How low can the lattice energy of rigid-ion LaVO₄ be, over all crystal structures?

Ions are modelled as classical hard spheres with central point charges: La³⁺ of radius 1.15 Å, V⁵⁺ of radius 0.45 Å and O²⁻ of radius 1.4 Å. Two ions that don't overlap have the energy Z_i Z_j/r, with r in Å, so the unit is e²/(4πε₀ Å), about 14.4 eV. The radii only define a model, which needn't reproduce a real compound. Bound E₀, the infimum of the Ewald energy per formula unit over all periodic arrangements with the composition LaVO₄, at any density and with any cell.

Bounds are rounded outwards (lower ones down, upper ones up). Gaps come from the printed bounds.

Onsager spreads each charge over its ion's surface. By Newton's theorem no pair energy changes, and the total with the self-energies Z²/(2R) is a nonnegative field energy. So E₀ ≥ −(9/1.15 + 25/0.45 + 16/1.4)/2 ≈ −(7.8261 + 55.5556 + 11.4286)/2 ≥ −37.5. Shells of like sign may overlap, since that only lowers their repulsion. So the cations' shells can grow by δ if the anions' shrink by δ. The best δ solves 9/(1.15 + δ)² + 25/(0.45 + δ)² = 16/(1.4 − δ)², and δ = 0.61 gives E₀ ≥ −(9/1.76 + 25/1.06 + 16/0.79)/2 ≈ −(5.1136 + 23.5849 + 20.2532)/2 ≥ −24.48.

The contact distances are La–La 2.3, La–V 1.6, La–O 2.55, V–V 0.9, V–O 1.85, O–O 2.8, and the radius ratios are 0.82 and 0.32. Each structure type (or its antitype) below has its free parameters tuned within a range and is shrunk until ions touch. Only the nearest shells are listed.
type | O around La | O around V | touching, to 0.5% | volume (Å³) | E, at most
zircon (c/a = 0.85) | 8 at 2.55, 4 at 4.76 | 4 at 1.85, 4 at 3.82 | La–O, V–O, O–O | 102 | −18.27
TlAlF₄ (c/a = 1.71) | 8 at 3.13, 8 at 3.92 | 6 at 1.98, 16 at 4.43 | O–O | 106 | −17.88
The first is I4₁/amd (origin choice 1) with a = 7.823 and c/a = 0.854, La at (0, 0, 0), V at (0, 0, 1/2), O at (0, 0.179, 0.319).
The zircon type lies 6.21 above the better smearing bound. No shells overlap in it, so all of that is field energy.

More generally, replace each pair energy by a smooth h_ij(r) that is no larger beyond contact. If the matrix of Fourier transforms ĥ_ij(k) is positive semidefinite, the sum of h over all pairs and self-pairs is a sum of squares over k, so E₀ ≥ −[h_LaLa(0) + h_VV(0) + 4h_OO(0)]/2. A semidefinite program takes h_ij as a Gaussian-smoothed pair energy plus a polynomial in r² times a Gaussian, and interval arithmetic verifies it. Its dual is the relaxed optimum, a set of neighbour shells (uncertified, and counted only above 0.02 neighbours) that no crystal need have. Gaps are relative to the best lattice energy found.
method | O touching La | O touching V | h_LaLa(0), h_VV(0), h_OO(0) | lower bound | gap | seconds (per Gaussian width)
ionic radii | – | – | 7.826, 55.556, 2.857 | −37.5 | 105% | –
shifted radii | – | – | 5.114, 23.585, 5.063 | −24.48 | 34% | –
degree 3 | 1.74 | 8.91 | 4.313, 17.320, 5.035 | −20.89 | 14% | 1.5
degree 7 | 3.86 | 7.47 | 4.161, 16.994, 4.859 | −20.30 | 11% | 1.7
degree 15 | 4.05 | 7.34 | 4.136, 16.966, 4.848 | −20.25 | 11% | 2.9
degree 23 | 4.05 | 7.34 | 4.136, 16.969, 4.847 | −20.25 | 11% | 5.4
So −20.25 ≤ E₀ ≤ −18.27.

nearest shells | relaxed optimum | zircon type
La around La | 4.31 at 4.70, 0.68 at 5.65 | 4 at 4.25, 4 at 6.36
V around La | 3.41 at 4.01, 4.39 at 6.18 | 2 at 3.34, 4 at 4.25
O around La | 4.05 at 2.55, 9.89 at 4.40 | 8 at 2.55, 4 at 4.76
V around V | 9.19 at 3.34, 3.57 at 4.07 | 4 at 4.25, 4 at 6.36
O around V | 7.34 at 1.85, 25.6 at 3.69 | 4 at 1.85, 4 at 3.82
O around O | 12.4 at 2.80, 11.6 at 4.25 | 2 at 2.80–2.82, 2 at 3.13
Without the hard cores between like charges, the bound falls to −21.94, and the optimum has O–O pairs at 2.11.